Choosing moments to bound the energy of a seven-site cluster with 16 bonds in the Hubbard model

The seven sites have one orbital each, and the 16 bonds are 1–2–…–7, 1–3, 1–4, 1–5, 1–6, 1–7, 2–7, 3–6, 3–7, 4–6 and 4–7. The Hamiltonian is H = −t Σ hᵢⱼ + Σ εᵢnᵢ + U Σ nᵢ↑nᵢ↓, where hᵢⱼ = Σσ (c†ᵢσ cⱼσ + h.c.) hops along a bond. Here t = 1 and U = 8, so energies are in units of t. The site energy εᵢ is −1 on sites 2 and 5, and 0 elsewhere.

E₀ is the lowest energy of this finite lattice model with nine electrons. Which of 11 families of constraints raise a lower bound on it most?

Bounds are rounded outwards (lower ones down, upper ones up). Unless stated otherwise, gaps and percentages come from the printed numbers.

The one-electron levels are −4.932, −1.732, −0.323, 1 (twice), 1.255 and 1.732, so nine free electrons leave an open shell, with three in the two orbitals at 1, at a total of −10.97. With the interaction, the best determinant found, with Sᶻ = 5/2, gives E₀ ≤ 7.33632, and a Lanczos vector of spin 3/2 over 735 determinants gives E₀ ≤ 7.16357. Their difference, 0.17275, serves as the correlation energy.

A ground state chosen with total Sᶻ = ½ makes the matrix ⟨A†B⟩ positive semidefinite for A, B in any list of operators, and has ⟨A†(Σnᵢ − 9)⟩ = ⟨A†(Sᶻ − ½)⟩ = 0, so the least ⟨H⟩ under these conditions is a lower bound. The first list has 1, cᵢσ, nᵢ, nᵢ↑nᵢ↓, cᵢ↑cᵢ↓, the spins Sᵢ and their adjoints. Averaging over the eight permutations of the sites that preserve H leaves 91 unknown moments, and the bound is 5.20256. No state has the optimal moments found. They make site 1 empty, single and double with probabilities p₀ = 0.000, p₁ = 1.000 and p₂ = 0.000, for which Cauchy–Schwarz limits √(⟨h₁₂⟩² + ⟨h₁₃⟩² + ⟨h₁₄⟩² + ⟨h₁₅⟩² + ⟨h₁₆⟩² + ⟨h₁₇⟩²) to √(8p₁)(√p₀ + √p₂) = 0.00, yet they have √(0.667² + 0.333² + 0.333² + 0.667² + 0.333² + 0.333²) = 1.15.

At site 2 the equations of motion are
  [c₂↑, H] = −c₂↑ − c₁↑ − c₃↑ − c₇↑ + 8n₂↓c₂↑,
  [n₂↓c₂↑, H] = 7n₂↓c₂↑ − (n₂↓c₁↑ − S⁻₂c₁↓ + c†₁↓c₂↑c₂↓) − (n₂↓c₃↑ − S⁻₂c₃↓ + c†₃↓c₂↑c₂↓) − (n₂↓c₇↑ − S⁻₂c₇↓ + c†₇↓c₂↑c₂↓).
They suggest some of these 11 candidates, each taken together with adjoints, spin-rotated images and i ↔ j:
- Hubbard operators: nᵢ↓cᵢ↑ on the 7 sites
- singlet pairs: cᵢ↑cⱼ↓ − cᵢ↓cⱼ↑ on the 16 bonds
- triplet pairs: cᵢ↑cⱼ↑ on the 16 bonds
- spin-dressed electrons: Sᶻᵢcⱼ↑ + S⁻ᵢcⱼ↓ on the 16 bonds
- charge-dressed electrons: nᵢcⱼ↑ on the 16 bonds
- spin twists: Sᵢ×Sⱼ on the 16 bonds
- spin-dressed Hubbard operators: Sᶻᵢ(nⱼ↓ − ½)cⱼ↑ + S⁻ᵢ(nⱼ↑ − ½)cⱼ↓ on the 16 bonds
- distant spin dressings: Sᶻᵢcₖ↑ + S⁻ᵢcₖ↓ on the 5 pairs i, k two bonds apart
- distant hops: c†ᵢσ cₖσ′ on the 5 pairs i, k two bonds apart
- two-site density matrices: ρ ⪰ 0 on the 16 bonds
- three-site density matrices: ρ ⪰ 0 on the 29 connected triples

Each round tries every candidate left. The table gives the share of the remaining gap that it closes, and the best is kept. A row ends when its family is kept. We stop after six rounds. Figures for sets whose bounds aren't printed use unrounded values.

candidate | round 1 | round 2 | round 3 | round 4 | round 5 | round 6
Hubbard operators | 41%
singlet pairs | 4% | 0% | 0% | 2% | 1% | 1%
triplet pairs | 0% | 0% | 0% | <0.1% | <0.1% | 0.1%
spin-dressed electrons | 0% | 72%
charge-dressed electrons | 5% | 32% | 28% | 14% | 25% | 25%
spin twists | 0% | 0% | <0.1% | 0% | 0% | 0%
spin-dressed Hubbard operators | 0% | 48% | 38% | 44%
distant spin dressings | 0% | 11% | 32% | 18% | 33%
distant hops | 0% | 0% | 1% | 0% | 0% | 0.2%
two-site density matrices | 15% | 30% | 6% | 0% | 0% | 0%
three-site density matrices | 40% | 44% | 40%

round | added | moments | largest block | seconds for the kept set | E₀ ≥ | gap/correlation energy
1 | Hubbard operators | 127 | 8 | 0.04 | 5.99860 | 674%
2 | spin-dressed electrons | 407 | 15 | 0.4 | 6.83584 | 190%
3 | three-site density matrices | 1190 | 15 | 2.6 | 6.96695 | 114%
4 | spin-dressed Hubbard operators | 1420 | 24 | 6.2 | 7.05281 | 64%
5 | distant spin dressings | 1603 | 27 | 8.2 | 7.08974 | 43%
6 | charge-dressed electrons | 1996 | 35 | 13 | 7.10783 | 32%

The spin-dressed electrons work together with the Hubbard operators: they raise the bound by under 0.001 in round 1, but by 0.83724 in round 2. Once the spin-dressed electrons are in, the gain from spin-dressed Hubbard operators falls from 0.560 to 0.125. Leaving one family out of the final set multiplies its gap by 6.0 (Hubbard operators), 5.3 (spin-dressed electrons), 1.56 (three-site density matrices), 2.5 (spin-dressed Hubbard operators), 1.50 (distant spin dressings) and 1.32 (charge-dressed electrons).

Here are some uncertified moments of the optima found, beside the symmetry-averaged trial state's. Spin correlations are left out where the energy needn't fix them yet.

moment | round 1 | round 2 | round 6 | trial state
⟨n₁⟩ | 1.142 | 1.223 | 1.218 | 1.212
⟨n₂⟩ | 1.584 | 1.498 | 1.516 | 1.524
⟨n₃⟩ | 1.172 | 1.195 | 1.187 | 1.185
⟨n₁↑n₁↓⟩ | 0.142 | 0.228 | 0.220 | 0.212
⟨n₂↑n₂↓⟩ | 0.586 | 0.501 | 0.519 | 0.527
⟨n₃↑n₃↓⟩ | 0.177 | 0.204 | 0.200 | 0.198
⟨h₁₂⟩ | 0.678 | 0.560 | 0.450 | 0.413
⟨h₁₃⟩ | 0.247 | 0.240 | 0.247 | 0.255
⟨h₂₃⟩ | 0.450 | 0.517 | 0.554 | 0.556
⟨h₃₄⟩ | 0.506 | 0.403 | 0.369 | 0.356
⟨h₃₇⟩ | 0.417 | 0.382 | 0.365 | 0.371
⟨S₁·S₂⟩ | – | −0.022 | 0.004 | 0.014
⟨S₁·S₃⟩ | – | 0.086 | 0.079 | 0.091
⟨S₂·S₃⟩ | – | 0.019 | 0.028 | 0.030
⟨S₃·S₄⟩ | – | −0.046 | −0.073 | −0.056

The mean occupations per one-electron orbital, each rounded on its own, are:

level | round 1 | round 2 | round 6 | trial state
−4.932 | 1.999 | 1.974 | 1.976 | 1.980
−1.732 | 1.987 | 1.945 | 1.888 | 1.869
−0.323 | 1.827 | 1.606 | 1.593 | 1.585
1.000 | 0.964 | 1.004 | 1.005 | 1.000
1.255 | 0.815 | 0.937 | 1.004 | 1.018
1.732 | 0.445 | 0.529 | 0.530 | 0.549

With the multipliers checked in interval arithmetic, the families kept give 7.10783 ≤ E₀ ≤ 7.16357. For other values of U, here is the bracket with the first list and Hubbard operators, and the share of it that one more family closes.

U | −8 | −2 | 1 | 2 | 4 | 16
E₀ ≤ | −40.273 | −17.552 | −8.189 | −5.799 | −1.288 | 23.337
E₀ ≥ | −41.214 | −18.129 | −8.508 | −6.340 | −2.150 | 22.088
singlet pairs | 0% | 0.1% | 0% | 0% | 0% | 0%
triplet pairs | 0% | 0% | 0% | 0% | 0% | 0%
spin-dressed electrons | 30% | 29% | 84% | 85% | 78% | 74%
charge-dressed electrons | 59% | 49% | 29% | 30% | 30% | 36%
spin twists | 0% | 0% | 0% | 0% | 0% | 0%
spin-dressed Hubbard operators | 11% | 10% | 44% | 45% | 46% | 56%
distant spin dressings | 10% | 6% | 9% | 12% | 12% | 11%
distant hops | <0.1% | 0% | 0% | 0% | 0% | 0%
two-site density matrices | 32% | 22% | 32% | 37% | 35% | 29%
three-site density matrices | 64% | 43% | 53% | 55% | 51% | 41%